Whole electrons as constraints: H₂BNCO as the C–O bond stretches, (8e, 8o)

The model geometry is planar C2v, with these bond lengths in Å: C–O 1.17; C–N 1.20; B–N 1.41; each B–H 1.20. Angles: O–C–N 180°, C–N–B 180°, H1–B–N 119°. From there C–O is set to r = 1.17, 2.3, 2.9 and 3.7 Å, the pieces moving rigidly. At each point H is the Coulomb Hamiltonian of 8 electrons in the 8 active orbitals of a ¹B₁ CASSCF/def2-SVP solution, with 10 inner orbitals (7 a₁, 1 b₁, 2 b₂) kept full. The orbitals are instead those of ¹A₁ at 1.17, 2.3 and 2.9 Å. This finite model is defined by its integrals in double precision, and its lower bounds say nothing about the continuum.

The active orbitals are rotated to diagonalize their Löwdin population on one side of the bond, A (O), assigned to A if that exceeds ½, and made natural within each side. At 3.7 Å, A has orbitals 1 and 2 of these (C2v labels):
1 (a₁): O 2p
2 (b₁): O 2pπ
3 (a₁): σ(C–N); N 2p 44%, C 2s 22%, C 2p 18%
4 (a₁): on C; C 2s 55%, C 2p 42%
5 (b₂): in-plane π(C–N); N 2p 62%, C 2p 36%
6 (b₂): in-plane π*(C–N); C 2p 62%, N 2p 36%
7 (b₁): π*(C–N); C 2p 74%, N 2p 15%
8 (a₁): σ*(C–N); C 2p 36%, N 2s 23%, C 2s 20%

E(r) is H's lowest singlet eigenvalue, in millihartree (mEh) from −193.014 hartree, and the stretching energy is E(3.7 Å) − E(1.17 Å). Do the density-matrix lower bounds share out fractions of an electron, and what does it buy to forbid that?

Energy bounds are rounded outwards (lower ones down, upper ones up). The gaps and percentages that follow come from the printed numbers.

⟨H⟩ is linear in the one- and two-electron density matrices (the moments), so its minimum under conditions that every state obeys is a lower bound, here certified in interval arithmetic. The minimizing moments are called the optimum. With annihilators a, occupations n = a†a and their total N, ⟨B†B⟩ ≥ 0 for any linear combination B of monomials aa (D), a†a† (Q) or a†a (G). For aaa (T1) or a†aa (T2), the three-electron terms cancel in ⟨B†B + BB†⟩ ≥ 0. The moments are spin-invariant, and obey the sum rules ⟨X(N − 8)⟩ = ⟨XS_z⟩ = 0 for X = 1 or a†a.

A count K, meaning a sum of occupations with integer coefficients, has integer eigenvalues, so ⟨(K − j)(K − j − 1)⟩ ≥ 0 for every whole j. This cut is linear in the moments. It says that if ⟨K⟩ has the fractional part f, then K's variance is at least f(1 − f), where G only asks for 0.

Full CI gives a numerically exact trial state Ψ, and a stretching energy of 258.492 mEh. Each lower bound below is followed by its gap to the trial energy, as a share of that. N_A counts the active electrons on A, and is listed by its mean and variance (rounded and uncertified). A ! marks a variance that no state could have.
r | E ≤ | N_A in Ψ | E ≥ by DQG | its N_A | E ≥ by DQG+T1+T2 | its N_A
1.17 Å | −0.216 | 2.491, 0.642 | −8.97 (3.4%) | 2.489, 0.631 | −0.508 (0.11%) | 2.491, 0.641
2.3 Å | 260.444 | 2.093, 0.098 | 236.6 (9.2%) | 2.150, 0.101 ! | 259.369 (0.42%) | 2.097, 0.098
2.9 Å | 259.041 | 2.006, 0.007 | 247.90 (4.3%) | 2.049, 0.010 ! | 258.799 (0.094%) | 2.007, 0.007
3.7 Å | 258.276 | 2.000, 0.000 | 248.20 (3.9%) | 2.044, 0.002 ! | 258.114 (0.063%) | 2.001, 0.000
So at 3.7 Å, DQG shares the charge between the sides as no state or mixture of states could.

At 3.7 Å, Ψ has the leading weights |11222000⟩ 0.951, |11220200⟩ 0.020, |11202020⟩ 0.014, |11121101⟩ 0.0066 (digits are occupations), and the mean occupations 1.00, 1.00, 1.99, 1.96, 1.95, 0.05, 0.03, 0.01. The DQG optimum has 1.02, 1.03, 1.99, 1.93, 1.91, 0.06, 0.05, 0.02. Another singlet lies within 1 mEh of Ψ, so a difference in occupations need not be an error. A search over coefficients 0 and ±1 now adds, at first one at a time, cuts that are violated by over 0.001 (n with no arrow counts both spins). Each line describes the optimum under the cuts above it, only the first few are shown, and a sum marked ≈ was taken before rounding. From DQG, each line's cut is the best of up to six tried, except an opening one for N_A.

From DQG, where E ≥ 248.20:
K = N_A = n₁ + n₂ has the mean 1.018 + 1.027 ≈ 2.044 and, from its terms' variances and covariances, the variance 0.430 + 0.419 + 2(−0.424) ≈ 0.002, below 0.044×0.956 = 0.042 (in Ψ, 2.000 and 0.000). Imposing ⟨(K − 2)(K − 3)⟩ ≥ 0 gives E ≥ 250.71, with 25% of the gap closed.
K = n₁ + n₂ + n₅ + n₆↓ has the mean 3.9696 and the variance 0.0196, below 0.9696×0.0304 = 0.0295 (in Ψ, 3.9774 and 0.0277). Imposing ⟨(K − 3)(K − 4)⟩ ≥ 0 gives E ≥ 250.94, with 27% of the gap closed so far.

At 2.3 Å, the orbitals are 1 [O 2pπ, b₁], 2 [O 2p, a₁], 3 [σ(C–N), a₁], 4 [in-plane π(C–N), b₂], 5 [on C, a₁], 6 [π*(C–N), b₁], 7 [in-plane π*(C–N), b₂] and 8 [σ*(C–N), a₁], with the first 2 on A. Ψ has the leading weights |20222000⟩ 0.647, |02222000⟩ 0.176, |21221000⟩ 0.091, |11221100⟩ 0.028, and the mean occupations 1.59, 0.50, 1.99, 1.95, 1.84, 0.06, 0.06, 0.01. The DQG optimum has 1.55, 0.60, 1.98, 1.90, 1.73, 0.14, 0.08, 0.02.

From DQG, where E ≥ 236.6:
K = N_A = n₁ + n₂ has the mean 1.553 + 0.597 ≈ 2.150 and, from its terms' variances and covariances, the variance 0.520 + 0.558 + 2(−0.489) ≈ 0.101, below 0.150×0.850 = 0.128 (in Ψ, 2.093 and 0.098). Imposing ⟨(K − 2)(K − 3)⟩ ≥ 0 gives E ≥ 237.4, with 3.4% of the gap closed.
K = n₁ + n₂↑ + n₅↑ + n₆↑ has the mean 2.778 and the variance 0.145, below 0.778×0.222 = 0.173 (in Ψ, 2.792 and 0.168). Imposing ⟨(K − 2)(K − 3)⟩ ≥ 0 gives E ≥ 238.0, with 5.9% of the gap closed so far.
K = n₂↑ + n₅↑ + n₆↑ has the mean 1.222 and the variance 0.153, below 0.222×0.778 = 0.173 (in Ψ, 1.202 and 0.167). Imposing ⟨(K − 1)(K − 2)⟩ ≥ 0 gives E ≥ 238.4, with 7.5% of the gap closed so far.
K = n₃↓ + n₆↑ + n₈↓ − n₁↓ − n₆↓ has the mean 0.222 and the variance 0.151, below 0.222×0.778 = 0.173 (in Ψ, 0.206 and 0.169). Imposing ⟨K(K − 1)⟩ ≥ 0 gives E ≥ 239.1, with 10% of the gap closed so far.
K = n₁↑ + n₂ + n₅↑ + n₆↑ has the mean 2.2790 and the variance 0.1930, below 0.2790×0.7210 = 0.2012 (in Ψ, 2.2484 and 0.1915). Imposing ⟨(K − 2)(K − 3)⟩ ≥ 0 gives E ≥ 239.3, with 11% of the gap closed so far.

The lower bounds after up to 43 such cuts each (at most 12 a round), with the share of each gap that the cut for N_A alone closes, and that all of them close (– if the search found none violated by over 0.001 at the start, or there was no gap):
r | DQG and cuts | N_A alone | all cuts | DQG+T1+T2 and cuts | N_A alone | all cuts
1.17 Å | −8.79 (3.3%) | – | 2.1% | −0.508 (0.11%) | – | –
2.3 Å | 239.5 (8.1%) | 3.4% (E ≥ 237.4) | 12% | 259.369 (0.42%) | – | –
2.9 Å | 250.49 (3.3%) | 18% (E ≥ 249.95) | 23% | 258.799 (0.094%) | – | –
3.7 Å | 251.46 (2.6%) | 25% (E ≥ 250.71) | 32% | 258.114 (0.063%) | – | –

At 3.7 Å, DQG with cuts (4.9 s, the whole search included) is still looser than DQG+T1+T2 without (1.9 s). In this orbital space the stretching energy is at least 248.20 − (−0.216) = 248.416 mEh by DQG, and at least 258.114 − (−0.216) = 258.33 by DQG+T1+T2.